Umbrella motion of chlorophosphine

Let x measure the pyramidal distortion at P in chlorophosphine (SMILES PCl), as mass-weighted distance from planarity along a relaxed path, in units of 1.6 √u Å. In cm⁻¹, on the whole line,

H = −6.59 d²/dx² + V, V = −33310x² + 17640x⁴.

V was fitted to CCSD(T)/def2-TZVPP energies for |x| ≤ 1.1 (rms error 700 cm⁻¹); the rounded numbers define H. Bound the lowest even and odd levels, E₀ and E₁, and their difference δ. All claims are about this model, not about experiment.

Bounds, including derived ones and any figure marked "at most", are rounded outwards (lower ones down, upper ones up). Ratios and the percentage come from the printed numbers.

V has minima of −15725.0 at x = ±0.972, with harmonic quantum 1325. A tangent to V as a function of x² is an oscillator that lies under it:

V ≈ −15726.6 + 1.7288x² + 17640(x² − 0.94421)².

Dropping the last term gives E₀ ≥ −15724, from −15726.6 + √(6.59·1.7288). That falls short of the best upper bound below by 99.8% of the zero-point energy, 659.1. The tangent at x² = 0.9446 gives E₁ ≥ −15710, from −15739.6 + 3√(6.59·15.488).

Bazley and Fox keep part of what was dropped: R² ≥ RPR for any projector P. For that take

V = −39690 + 19610x² + 17640(x² − 1.5)².

Its oscillator has states |n⟩ at −39690 + 359.486(2n + 1), and R = x² − 1.5 has ⟨n|R|n⟩ = 0.009166(2n + 1) − 1.5 and ⟨n + 2|R|n⟩ = 0.009166√((n + 1)(n + 2)). The rest of V is 17640R². With P on the first N states of a given parity, only finitely many levels move. For N = 1, R|0⟩ = −1.491|0⟩ + 0.01296|2⟩, so the even block is

[−124.1, −340.9; −340.9, −37889.6],

with lowest eigenvalue at least −37893; the first unmoved even level is −36450. The smaller of the two bounds E₀, and is still below the tangent bound. Upper ends in the table are Ritz values in the same N + 1 states.

The width, and δ, are taken from the bounds on E₀ and E₁ before rounding.

N | E₀ | width of E₀ | δ | time
1 | [−37893, −1055] | 37000 | ≤ 37000 | 10 ms
13 | [−20728, −14267] | 6500 | ≤ 6300 | 20 ms
26 | [−15065.94356, −15065.94354] | 1.5×10⁻⁵ | ≤ 1.6×10⁻⁵ | 40 ms
39 | [−15065.94355, −15065.94354] | 1.3×10⁻¹⁵ | ≤ 1.4×10⁻¹⁵ | 70 ms
52 | [−15065.94355, −15065.94354] | 6.3×10⁻²⁵ | [0.87×10⁻²³, 1.01×10⁻²³] | 100 ms
65 | [−15065.94355, −15065.94354] | 2.0×10⁻³² | [9.38394×10⁻²⁴, 9.38395×10⁻²⁴] | 200 ms

The two brackets separate at N = 52. At N = 13 the lower bound on E₀ is off by at most 5700 and the upper one by at most 800. The last row also gives E₂ in [−13762.285, −13762.284] and E₃ in [−13762.285, −13762.284]. Since E₀ < V(0) = 0, the ground state of chlorophosphine dips at planarity; the higher eigenvalues of the last row's matrices show that exactly 28 levels lie below the barrier. The splitting is 2.8132×10⁻¹³ to 2.8133×10⁻¹³ Hz. The semiclassical estimate 1325·exp(−59.115)/√(eπ) = 9.62×10⁻²⁴, with the barrier integral at the harmonic level, is 1.03 times δ.

With the same V and other masses, and R chosen afresh for each:

change | kinetic coefficient | N | E₀ | δ | lower end/9.38394×10⁻²⁴
D for H throughout | 3.68 | 75 | [−15231.9, −15231.8] | [4.1265×10⁻³³, 4.1267×10⁻³³] | 4.40×10⁻¹⁰
T for H throughout | 2.68 | 96 | [−15303.9, −15303.8] | [1.8311×10⁻³⁹, 1.8312×10⁻³⁹] | 1.95×10⁻¹⁶

Gaps and ratios use the printed bounds unless stated. Intermediate decimals and uncertified values are each rounded from full precision. The final bounds are the row N = 65, and the worked block is the row N = 1.